Contact forces on a line: energy bounds for AAAABB with masses 1 : 1

Particles on a continuous line, at zero total momentum, have H = Σpᵢ²/2mᵢ − Σgᵢⱼ δ(xᵢ − xⱼ), with ħ = 1, masses m_A = 1 and m_B = 1, and couplings g_AA = 0, g_AB = 4 and g_BB = 1. Like particles are bosons. Bound the bottom E of the spectrum of AAAABB, and test its stability.

Bounds given as decimals are rounded outwards (lower ones down, upper ones up), and decimal values of ε down. Percentages come from the printed numbers.

Pairs. If the kinetic energy is shared out as Σaᵢⱼpᵢⱼ², with pᵢⱼ conjugate to xᵢ − xⱼ, each attractive pair contributes at least −g²/4a. With μ the reduced mass, the naive a = 1/(10μ) drops the pairs' overall motion, and Hall and Post's a = (mᵢ + mⱼ)/(2μΣm) does not. Their optimized version also mixes spectators' momenta into each pᵢⱼ (particles are numbered alphabetically). Percentages are gaps to the best upper bound, relative to its size.
The attractive pairs AB and BB get a = (1/5, 1/5) and E ≥ 8 × (−20) − 5/4 = −645/4 (233%), or a = (1/3, 1/3) and E ≥ 8 × (−12) − 3/4 = −387/4 (100%). With p₁₅ = (p₁ − p₅)/2 − (21/130)(p₂ + p₃ + p₄) − (17/260)p₆ and p₅₆ = (p₅ − p₆)/2, the shares can be a = (0.5709, 0.1372), rounded down, and E ≥ −57.88 (20%).

Orderings. Cut space into the orderings of the particles, and split each contact's g into shares y and y′ for the two orderings that meet there. In one ordering, give the particles numbers u that step up by y from left to right. Completing the squares |∂ᵢΨ + 2mᵢuᵢΨ|², with Σmu shifted to 0, absorbs those shares and leaves the energy ε = −2[Σmu² − (Σmu)²/Σm], so E ≥ min ε. One choice is y = g/2. Another is Barta's, 2mᵢuᵢ = −∂ᵢ ln ψ for ψ = exp(−Σκᵢⱼ|xᵢ − xⱼ|) with κ = μg, and then ε is ψ's local energy. Mirror images are counted together.
Here κ = 0 (AA), 2 (AB) and 1/2 (BB).
ordering | ε for y = g/2 | 2mu from ψ | its ε
AAAABB | −55/4 | −4, −4, −4, −4, 15/2, 17/2 | −385/4
AAABAB | −64 | −4, −4, −4, 7/2, 0, 17/2 | −265/4
AAABBA | −34 | −4, −4, −4, 7/2, 9/2, 4 | −193/4
AABAAB | −176/3 | −4, −4, −1/2, 0, 0, 17/2 | −209/4
AABABA | −320/3 | −4, −4, −1/2, 0, 9/2, 4 | −137/4
AABBAA | −163/4 | −4, −4, −1/2, 1/2, 4, 4 | −129/4
ABAAAB | −128/3 | −4, −9/2, 0, 0, 0, 17/2 | −217/4
ABAABA | −80 | −4, −9/2, 0, 0, 9/2, 4 | −145/4
BAAAAB | −16 | −17/2, 0, 0, 0, 0, 17/2 | −289/4
Halving is limited by AABABA, where u = (0, 0, 2, 4, 6, 8) and E ≥ −2[120 − 20²/6] = −320/3 (120%). Barta's choice is limited by AAAABB, and gives E ≥ −385/4 (99%).

Best shares. Maximizing min ε, with y + y′ ≥ g at each contact, is a convex problem, whose solution is rounded here. The last column compares its multipliers with the orderings' probabilities in the best one-term trial state, each rounded so that they add up to 1.
ordering | y | ε | probability
AAAABB | 0, 0, 0, 4.05, 0.5 | −49.56 | 0.096 / 0.062
AAABAB | 0, 0, 2.74, −0.05, 2.77 | −49.58 | 0.121 / 0.098
AAABBA | 0, 0, 3.19, 0.5, 1.23 | −49.59 | 0.150 / 0.155
AABAAB | 0, 1.57, 1.26, 0, 3.1 | −49.57 | 0.132 / 0.125
AABABA | 0, 1.87, 0.81, 1.77, 0.9 | −49.57 | 0.167 / 0.199
AABBAA | 0, 2.23, 0.5, 2.23, 0 | −49.46 | 0.084 / 0.102
ABAAAB | 0.48, 2.43, 0, 0, 3.32 | −49.44 | 0.124 / 0.123
ABAABA | 0.68, 2.13, 0, 2.13, 0.68 | −49.74 | 0.081 / 0.097
BAAAAB | 3.52, 0, 0, 0, 3.52 | −49.57 | 0.045 / 0.039
So E ≥ −49.74, and with six decimals in y, E ≥ −49.56 (2.4%, 0.09 s).

Upper bounds. The state exp(−Σ c × gap between neighbours) is continuous if each rate c depends only on the two groups that the gap separates, and an ordering then has weight Π1/c, as does its mirror image.
Barta's ψ has c = 4 (A|AAABB), 17/2 (B|AAAAB), 8 (AA|AABB), 17/2 (AB|AAAB), 16 (BB|AAAA), 12 (AAA|ABB) and 17/2 (AAB|AAB), and the weighted mean of its ε gives E ≤ −46.69. Rates (4.8, 7.6, 8.7, 8.9, 14, 12, 9.4) give −48.13, and a sum of six such terms gives −48.39 (6.4 s).

Result. The same method bounds the fragments, whose energies are the break-up thresholds. For the whole cluster, −49.56 ≤ E ≤ −48.39. The thresholds obey E(AAABB) ≥ −35.17, E(AABB) + E(AA) ≥ −21.80, E(AAAAB) ≥ −18.68 and E(AAAB) + E(AB) ≥ −17.50, and the rest are no lower than the last, so AAAABB is stable by at least 13.